A particle in a polyomino of 22 squares

· · A · · ·
· · B C · ·
D E F G H ·
I J K L M N
O P Q R S ·
T U V · · ·

A to V are unit squares. Bound the lowest eigenvalue λ of the continuum −∇² in the lettered region, with ψ = 0 on its walls. How is the kinetic energy shared between the directions?

Bounds, including the ranges in percent, are rounded outwards (lower ones down, upper ones up). Gaps and those ranges come from the printed bounds.

Enlarging the region lowers λ, so the enclosing 6×6 box gives λ ≥ π²(1/36 + 1/36) ≥ 0.5483. Rounding it into a disc of the same area 22 also lowers it (Faber–Krahn), so λ ≥ 2.4048²π/22 ≥ 0.8258. Along a wall-to-wall chord of length ℓ, the kinetic energy is at least π²/ℓ² per unit probability. Summed over the axis-parallel chords through a point, 1/ℓ² is 1/36 + 1/36 = 1/18 in K; 1/36 + 1/25 = 61/900 in F and Q; 1/36 + 1/16 = 13/144 in I, J and L; 1/25 + 1/16 = 41/400 in D, E, G, O, P and R; 1/36 + 1/9 = 5/36 in M and V; 1/25 + 1/9 = 34/225 in H and S; and no less in A, B, C, N, T and U. So λ ≥ π²/18 ≥ 0.5483.

The inscribed 5×3 rectangle DEFGHIJKLMOPQRS gives λ ≤ 34π²/225 ≤ 1.492. A better trial state mixes the normalized ground states of three rectangles, each extended by zero: u₁ on DEFGHIJKLMOPQRS (5×3, level 1.492), u₂ on DEFIJKOPQTUV (3×4, level 1.714) and u₃ on BCFGKLQR (2×4, level 3.085). Where they overlap, (∫uᵢuⱼ, ∫∇uᵢ·∇uⱼ) is (0.652, 0.661) for u₁u₂; (0.657, 0.665) for u₁u₃; (0.140, −0.456) for u₂u₃. These are rounded to the safe side, and ψ = 5u₁ + 5u₂ + 2u₃ has ∫ψ² ≥ 102.54 and ∫|∇ψ|² ≤ 129.72, so λ ≤ 1.266.

Hersch's method gives each shared edge its own number p, and adds p∫ψ² over that edge to the energy on one side and −p∫ψ² on the other, which changes nothing in total. Each square then separates into intervals with these Robin coefficients at their ends (∞ at walls), and λ is at least the lowest square's level. The table gives each interval's two coefficients and its ground state, with rounded constants and coordinates measured within the square, and adds up the exact levels, each rounded down.

square | x ends: ground state | y ends: ground state | level ≥
A | (∞, ∞): sin(πx) | (−2.98, ∞): sinh(2.96(1−y)) | 9.869 − 8.787 = 1.082
B | (∞, 0.25): sin(1.72x) | (−1.44, 2.98): sinh(1.37(1−y) + 0.50) | 2.942 − 1.887 = 1.055
C | (−0.25, ∞): sin(1.39(1−x)) | (−1.28, ∞): sinh(0.943(1−y)) | 1.941 − 0.889 = 1.052
D | (∞, −0.9): sin(0.542x) | (−0.73, ∞): sin(0.876(1−y)) | 0.294 + 0.767 = 1.061
E | (0.9, −0.61): sinh(0.486x + 0.60) | (−0.53, ∞): sin(1.13(1−y)) | −0.237 + 1.284 = 1.047
F | (0.61, 0.15): cos(0.820x − 0.64) | (−0.38, 1.44): sin(0.613(1−y) + 0.40) | 0.672 + 0.376 = 1.048
G | (−0.15, 1.12): cos(0.774x + 0.19) | (−0.29, 1.28): sin(0.679(1−y) + 0.49) | 0.599 + 0.461 = 1.060
H | (−1.12, ∞): sinh(0.607(1−x)) | (−0.47, ∞): sin(1.20(1−y)) | −0.369 + 1.431 = 1.062
I | (∞, −0.88): sin(0.593x) | (0.1, 0.73): cos(0.836y − 0.12) | 0.351 + 0.699 = 1.050
J | (0.88, −0.19): cos(0.650x − 0.93) | (0.16, 0.53): cos(0.790y − 0.20) | 0.422 + 0.624 = 1.046
K | (0.19, 0.23): cos(0.637x − 0.29) | (0.3, 0.38): cos(0.801y − 0.36) | 0.405 + 0.641 = 1.046
L | (−0.23, 0.8): cos(0.569x + 0.38) | (0.49, 0.29): cos(0.851y − 0.52) | 0.323 + 0.724 = 1.047
M | (−0.8, 2.98): sinh(0.344(1−x) + 0.12) | (0.87, 0.47): cos(1.08y − 0.68) | −0.119 + 1.176 = 1.057
N | (−2.98, ∞): sinh(2.96(1−x)) | (∞, ∞): sin(πy) | −8.787 + 9.869 = 1.082
O | (∞, −0.81): sin(0.741x) | (0.84, −0.1): cos(0.723y − 0.86) | 0.548 + 0.522 = 1.070
P | (0.81, −0.03): cos(0.771x − 0.81) | (0.86, −0.16): cos(0.673y − 0.91) | 0.594 + 0.453 = 1.047
Q | (0.03, 0.63): cos(0.743x − 0.040) | (1.42, −0.3): sin(0.708y + 0.46) | 0.552 + 0.500 = 1.052
R | (−0.63, 0.76): sinh(0.578(1−x) + 1.0) | (∞, −0.49): sin(1.18y) | −0.335 + 1.382 = 1.047
S | (−0.76, ∞): sin(0.828(1−x)) | (∞, −0.87): sin(0.616y) | 0.686 + 0.380 = 1.066
T | (∞, −0.79): sin(0.777x) | (∞, −0.84): sin(0.682y) | 0.604 + 0.464 = 1.068
U | (0.79, 0.02): cos(0.802x − 0.78) | (∞, −0.86): sin(0.639y) | 0.643 + 0.408 = 1.051
V | (−0.02, ∞): sin(1.56(1−x)) | (∞, −1.42): sinh(1.17y) | 2.427 − 1.371 = 1.056

Hence λ ≥ 1.046, set by J and K. Subdividing tightens this. Each row below uses the optimal p on its grid for the lower bound, and Rayleigh–Ritz with piecewise biquadratic functions for the upper one. Graded parts grow as 1:3:5:… from both ends.

parts per side | numbers p | functions | lower | upper | gap/upper | time
1 | 32 | 65 | 1.050 | 1.123 | 6.5% | 7 ms
2 equal | 152 | 305 | 1.079 | 1.116 | 3.3% | 20 ms
4 equal | 656 | 1313 | 1.096 | 1.113 | 1.5% | 50 ms
8 equal | 2720 | 5441 | 1.1044 | 1.1118 | 0.67% | 0.2 s
8 graded | 2720 | 5441 | 1.1072 | 1.1112 | 0.36% | 0.2 s
16 graded | 11072 | 22145 | 1.1099 | 1.1111 | 0.11% | 1.2 s

The certificate's 1.046 closes 77% of the gap between Faber–Krahn's 0.8258 and the upper bound 1.1111.

Let T be the ground state's kinetic energy along the x axis. Multiplying that term by t is the same as dividing lengths along the axis by √t, and the new level is at most 1.1111 + (t − 1)T.

t | lower | upper | hence
0.25 | 0.6980 | 0.6995 | T ≤ 0.551
0.64 | 0.9293 | 0.9311 | T ≤ 0.505
0.81 | 1.0166 | 1.0184 | T ≤ 0.498
1.21 | 1.2071 | 1.2092 | T ≥ 0.457
1.44 | 1.3103 | 1.3126 | T ≥ 0.452
4 | 2.3302 | 2.3338 | T ≥ 0.406

With 1.1099 ≤ λ ≤ 1.1111, T is 41% to 45% of λ along x (the best trial state has 42.9%).